Density-matrix bounds for isocyanosilylene (HSiNC) as N–Si–H bends, (8e, 7o)

The model geometry is planar Cs, with these bond lengths in Å: Si–N 1.77; C–N 1.18; Si–H 1.44. Angles: Si–N–C 180°, H–Si–N 99°. From there the angle N–Si–H is set to θ = 75°, 90°, 105°, 120°, 135°, 150°, 165° and 180°, the two arms turning rigidly in the molecular plane. At each point H is the Coulomb Hamiltonian of 8 electrons in the 7 natural orbitals of a ¹A′ CASSCF/cc-pVDZ solution, with 10 inner orbitals (9 a′, 1 a″) kept full. This finite model is defined by its integrals in double precision, and its lower bounds say nothing about the continuum.

Orbitals at 105° (Cs labels; main atomic weights):
1 (a′): on C; C 2s 65%, C 2p 28%
2 (a″): π(C–N); N 2p 67%, C 2p 28%
3 (a′): in-plane π(C–N); N 2p 65%, C 2p 30%
4 (a′): on Si; Si 3s 55%, Si 3p 38%
5 (a″): Si 3pπ
6 (a′): in-plane π*(C–N); C 2p 66%, N 2p 32%
7 (a″): π*(C–N); C 2p 67%, N 2p 31%

E(θ) is H's lowest singlet eigenvalue, in millihartree (mEh) from −381.770 hartree. The correlation energy will mean its depth below the restricted Hartree–Fock solution of H that is reached from Φ, the closed-shell determinant of these orbitals with most weight in that state. How do the lower bounds hold up along this path, and do MP2 or coupled cluster fall below them?

Energy bounds are rounded outwards (lower ones down, upper ones up), and MP2, CCSD and CCSD(T) energies towards E. The bounds' gaps, and the percentages that follow, come from the printed numbers.

⟨H⟩ is linear in the one- and two-electron density matrices (the moments), so its minimum under conditions that every state obeys is a lower bound, here certified in interval arithmetic. The minimizing moments are called the optimum. With annihilators a, occupations n = a†a and their total N, ⟨B†B⟩ ≥ 0 for any linear combination B of monomials aa (D), a†a† (Q) or a†a (G). For aaa (T1) or a†aa (T2), the three-electron terms cancel in ⟨B†B + BB†⟩ ≥ 0. The moments are spin-invariant, and obey the sum rules ⟨X(N − 8)⟩ = ⟨XS_z⟩ = 0 for X = 1 or a†a.

Full CI gives the trial state Ψ (¹A′), which is numerically exact, so the gaps below are the lower bounds' own slack.
θ | natural occupations | weight of Φ | correlation energy | E ≤
75° | 1.98 1.96 1.95 1.92 0.08 0.06 0.05 | 0.91 | 92.8 | −80.516
90° | 1.98 1.96 1.95 1.92 0.08 0.06 0.05 | 0.91 | 93.3 | −97.173
105° | 1.98 1.96 1.95 1.90 0.09 0.06 0.05 | 0.90 | 94.1 | −94.964
120° | 1.98 1.96 1.95 1.89 0.11 0.06 0.05 | 0.89 | 95.6 | −78.610
135° | 1.98 1.95 1.95 1.86 0.14 0.06 0.05 | 0.88 | 97.9 | −50.746
150° | 1.98 1.95 1.95 1.79 0.21 0.06 0.05 | 0.85 | 102 | −13.449
165° | 1.98 1.95 1.95 1.51 0.49 0.06 0.05 | 0.71 | 114 | 29.789
180° | 1.99 1.96 1.95 1.38 0.63 0.06 0.05 | 0.65 | 122 | 49.512

Lower bounds, with each gap as a share of the correlation energy:
θ | DQ | DQG | DQG+T1 | DQG+T1+T2
75° | −439 (386%) | −87.98 (8.0%) | −83.27 (3.0%) | −81.061 (0.59%)
90° | −464 (393%) | −104.68 (8.0%) | −99.92 (2.9%) | −97.714 (0.58%)
105° | −475 (404%) | −102.69 (8.2%) | −97.78 (3.0%) | −95.505 (0.57%)
120° | −475 (415%) | −86.75 (8.5%) | −81.56 (3.1%) | −79.160 (0.58%)
135° | −468 (426%) | −59.57 (9.0%) | −53.93 (3.3%) | −51.321 (0.59%)
150° | −460 (438%) | −23.39 (9.7%) | −17.03 (3.5%) | −14.079 (0.62%)
165° | −456 (426%) | 17.86 (10%) | 25.48 (3.8%) | 29.003 (0.69%)
180° | −345 (323%) | 40.17 (7.7%) | 45.94 (2.9%) | 48.723 (0.65%)
mean seconds | 0.05 | 0.1 | 0.2 | 1.4

Next is the DQG optimum, uncertified. An eigenvalue is the least value of a condition's mean square over B with coefficients of norm 1 (– if above −10⁻⁵).
θ | DQG gap | largest difference from Ψ's occupations | T1 eigenvalue | T2 eigenvalue | gap closed by T1
75° | 7.464 | 0.018 | −0.012 | −0.024 | 63%
90° | 7.507 | 0.017 | −0.012 | −0.024 | 63%
105° | 7.726 | 0.018 | −0.012 | −0.024 | 64%
120° | 8.14 | 0.018 | −0.012 | −0.024 | 64%
135° | 8.824 | 0.020 | −0.013 | −0.025 | 64%
150° | 9.941 | 0.024 | −0.014 | −0.025 | 64%
165° | 11.929 | 0.027 | −0.017 | −0.027 | 64%
180° | 9.342 | 0.013 | −0.012 | −0.017 | 62%

At 105°, Ψ has the leading weights |2222000⟩ 0.901, |2220200⟩ 0.043, |2112011⟩ 0.018 (digits are occupations of that point's natural orbitals, in order). The DQG optimum violates T2, for example on orbitals 2 [π(C–N)], 4 [on Si] and 7 [π*(C–N)]. For B = a†₄↓a₇↑a₂↑ (braces are anticommutators), {B†, B} = n₂↑(1−n₄↓)n₇↑ + (1−n₂↑)n₄↓(1−n₇↑) = n₄↓ − n₂↑n₄↓ + n₂↑n₇↑ − n₄↓n₇↑ has the mean 0.001 in Ψ, but −0.004 in that optimum. Alone, this inequality gives E ≥ −102.65, closing 0.5% of the gap.

That optimum also violates T1, for example on orbitals 2 [π(C–N)], 4 [on Si] and 5 [Si 3pπ]. Take B₁ = a₄↓a₄↑a₂↑ and B₂ = a₅↓a₅↑a₂↑.
rounded mean of | Ψ | DQG
{B₁†, B₁} = n₂↑n₄↑n₄↓ + (1−n₂↑)(1−n₄↑)(1−n₄↓) = 1 − n₂↑ − n₄↑ − n₄↓ + n₂↑n₄↑ + n₂↑n₄↓ + n₄↑n₄↓ | 0.931 | 0.949
{B₂†, B₂} = n₂↑n₅↑n₅↓ + (1−n₂↑)(1−n₅↑)(1−n₅↓) | 0.066 | 0.039
{B₁†, B₂} = [n₂↑ + (1−n₂↑)]a†₄↑a†₄↓a₅↓a₅↑ = a†₄↑a†₄↓a₅↓a₅↑ | −0.207 | −0.208
In the last column the cross term's size exceeds the Cauchy–Schwarz limit √(0.949×0.039) = 0.192. For B = B₁ + 4B₂, ⟨B†B + BB†⟩ = 0.949 + 16×0.039 − 8×0.208 = −0.091, against 0.331 in Ψ. Alone, this 2×2 block gives E ≥ −102.66, closing 0.4% of the gap.

At 165°, where the DQG gap is largest in mEh, Ψ has the leading weights |2222000⟩ 0.713, |2220200⟩ 0.231, |2112011⟩ 0.014. The DQG optimum violates T2, for example on orbitals 3 [in-plane π(C–N)], 5 [Si 3pπ] and 6 [in-plane π*(C–N)]. For B = a†₅↓a₆↑a₃↑, {B†, B} = n₃↑(1−n₅↓)n₆↑ + (1−n₃↑)n₅↓(1−n₆↑) = n₅↓ − n₃↑n₅↓ + n₃↑n₆↑ − n₅↓n₆↑ has the mean 0.005 in Ψ, but −0.008 in that optimum. Alone, this inequality gives E ≥ 18.01, closing 1.3% of the gap.

That optimum also violates T1, for example on orbitals 2 [π(C–N)], 5 [Si 3pπ] and 7 [π*(C–N)]. For B = a₇↑a₅↑a₂↑, {B†, B} = n₂↑n₅↑n₇↑ + (1−n₂↑)(1−n₅↑)(1−n₇↑) = 1 − n₂↑ − n₅↑ − n₇↑ + n₂↑n₅↑ + n₂↑n₇↑ + n₅↑n₇↑ has the mean 0.001 in Ψ, but −0.008 in that optimum. Alone, this inequality gives E ≥ 18.00, closing 1.2% of the gap.

At 180°, Ψ has the leading weights |2222000⟩ 0.651, |2220200⟩ 0.295, |2112011⟩ 0.012. The DQG optimum violates T1, for example on orbitals 1 [nonbonding], 2, 3 [π(C–N)] and 6, 7 [π*(C–N)]. Take B₁ = a₃↑a₂↑a₁↓ and B₂ = a₇↑a₆↑a₁↓.
rounded mean of | Ψ | DQG
{B₁†, B₁} = n₁↓n₂↑n₃↑ + (1−n₁↓)(1−n₂↑)(1−n₃↑) = 1 − n₁↓ − n₂↑ − n₃↑ + n₁↓n₂↑ + n₁↓n₃↑ + n₂↑n₃↑ | 0.952 | 0.950
{B₂†, B₂} = n₁↓n₆↑n₇↑ + (1−n₁↓)(1−n₆↑)(1−n₇↑) | 0.004 | 0.000
{B₁†, B₂} = [n₁↓ + (1−n₁↓)]a†₂↑a†₃↑a₇↑a₆↑ = a†₂↑a†₃↑a₇↑a₆↑ | 0.054 | 0.056
In the last column B₂ has a mean square of about zero, which by Cauchy–Schwarz leaves no room for such a cross term. For B = B₁ − 11B₂, ⟨B†B + BB†⟩ = 0.950 + 121×0.000 − 22×0.056 = −0.282, against 0.248 in Ψ. Alone, this 2×2 block, the better of two tried, gives E ≥ 40.39, closing 2.4% of the gap.

MP2, CCSD (iterated from the CISD amplitudes) and CCSD(T) are floating-point values for the same H, on the restricted Hartree–Fock solution that Φ relaxes to.
θ | HOMO–LUMO gap (hartree) | MP2 | CCSD | CCSD(T)
75° | 0.52 | −56.1 | −78.4 | −79.93
90° | 0.51 | −72.1 | −94.9 | −96.58
105° | 0.49 | −69.0 | −92.6 | −94.37
120° | 0.46 | −51.3 | −76.2 | −78.01
135° | 0.43 | −21.3 | −48.3 | −50.14
150° | 0.38 | 19.9 | −10.8 | −12.83
165° | 0.29 | 75.8 | 33.2 | 30.29
180° | 0.28 | 101.0 | 53.0 | 49.76
All the values shown lie above the upper bounds, and so above E.

One point's lower bound and another's upper bound enclose E(180°) − E(90°), which the trial energies put at 146.685.
conditions | at least | at most | width over that
DQG | 40.17 − (−97.173) = 137.343 | 49.512 − (−104.68) = 154.192 | 11%
DQG+T1 | 45.94 − (−97.173) = 143.113 | 49.512 − (−99.92) = 149.432 | 4.3%
DQG+T1+T2 | 48.723 − (−97.173) = 145.896 | 49.512 − (−97.714) = 147.226 | 0.91%
DQG+T1+T2 proves that 90° is the lowest of these points in this orbital space, whereas DQG+T1 cannot rule out 105°.